Delsarte–Yudin bounds for 26 pure states on ℂP² with the flat-topped repulsion exp(−(r/0.7)⁸)

N = 26 pure states of a system with 3 levels act as classical particles. Unit vectors x and y have the distance r = √(1 − |⟨x,y⟩|²). The energy E sums exp(−(r/0.7)⁸) over all 325 pairs, and E₀ is its minimum. Particles may coincide.

Bounds are rounded outwards (lower ones down, upper ones up). Gaps and the slack on the trial come from the printed bounds.

Write exp(−(r/0.7)⁸) as f(t), with t = |⟨x,y⟩|². The zonal polynomials of ℂP² are P₁ = (3t − 1)/2, P₂ = (10t² − 8t + 1)/3, P₃ = (35t³ − 45t² + 15t − 1)/4, P₄ = (126t⁴ − 224t³ + 126t² − 24t + 1)/5, P₅ = (462t⁵ − 1050t⁴ + 840t³ − 280t² + 35t − 1)/6, … By the addition theorem, each structure factor S_k = 1 + (1/13) Σ_pairs P_k(t) is a sum of squares. For h = Σ c_k P_k,
E = 338 c₀ − 13 h(1) + Σ_pairs (f − h) + 13 Σ_(k≥1) c_k S_k,
so E₀ ≥ 338 c₀ − 13 h(1) if h ≤ f and c₁, c₂, … ≥ 0. Numerically f = 0.213 + 0.837 P₁ + 0.554 P₂ − 0.480 P₃ − 0.496 P₄ + 0.252 P₅ + 0.299 P₆ + … The negative P₃ term rules out h = f.

Linear programs find h, and interval arithmetic proves h ≤ f. The dual optimum (uncertified) gives a particle w partners at each contact point t, and its first negative S_k shows the least degree worth trying next.
degree | t (w) with w ≥ 0.01 | f(t) | lower bound | next S_k ≤ −0.002 (k ≤ 20) | seconds
1 | 0.307 (25) | 0.018 | 5.9 | S₂ = −3.3 | 0.04
2 | 0 (3.6), 0.316 (20), 1 (1.3) | 3×10⁻⁸, 0.022, 1 | 23.155 | – | 0.02

The best of 300 descents puts the particles on 12 sites, to within r = 0.02: 2 sites holding 3 and 10 sites holding 2. Between sites t runs from 0.0001 to 0.35. Its S_k start 0.048, 0.073, 2.6, 4.1, 0.24, 2.9. Its verified energy gives 23.155 ≤ E₀ ≤ 24.129. Relative to the upper bound, the gap is 76% at degree 1 and 4.0% at 2.

A short certificate is exactly
h = 0.1069 + 0.486 P₁ + 0.407 P₂,
with h ≤ f proved on 16 subintervals. It has h(1) = 0.9999 against f(1) = 1, so E₀ ≥ 23.133. Its slack on the trial is 0.996. From unrounded values, the S_k supply 69.4% of that, including S₁ (30.3%) and S₂ (39.1%). The table shares out the rest, assigning the trial's pairs to the nearest local minimum of f − h.
t | P₁, P₂ | f | h | pairs | share of slack
0 | −0.5, 0.333 | 3×10⁻⁸ | −0.0004 | 56 | 2.8%
0.316 | −0.026, −0.176 | 0.0224 | 0.0224 | 253 | 27.6%
1 | 1, 1 | 1.0000 | 0.9999 | 16 | 0.2%

The same h gives E₀ ≥ 0.05345N² − 0.49995N for every N.
N | lower | trial's sites × occupancy | upper
24 | 18.78 | 1×3 + 10×2 + 1×1 | 19.86
25 | 20.90 | 2×3 + 9×2 + 1×1 | 22.40
26 | 23.133 | 2×3 + 10×2 | 24.129
27 | 25.46 | 5×3 + 6×2 | 28.37
28 | 27.90 | 4×3 + 8×2 | 29.36

Must particles come close? If all pairs have r ≥ r₀, h ≤ f is only needed there, and degree 20 gives E ≥ 23.258 for r₀ = 0.05, E ≥ 23.568 for r₀ = 0.1 and E ≥ 25.24 for r₀ = 0.2. The last exceeds the upper bound, so every ground state has a pair with r < 0.2.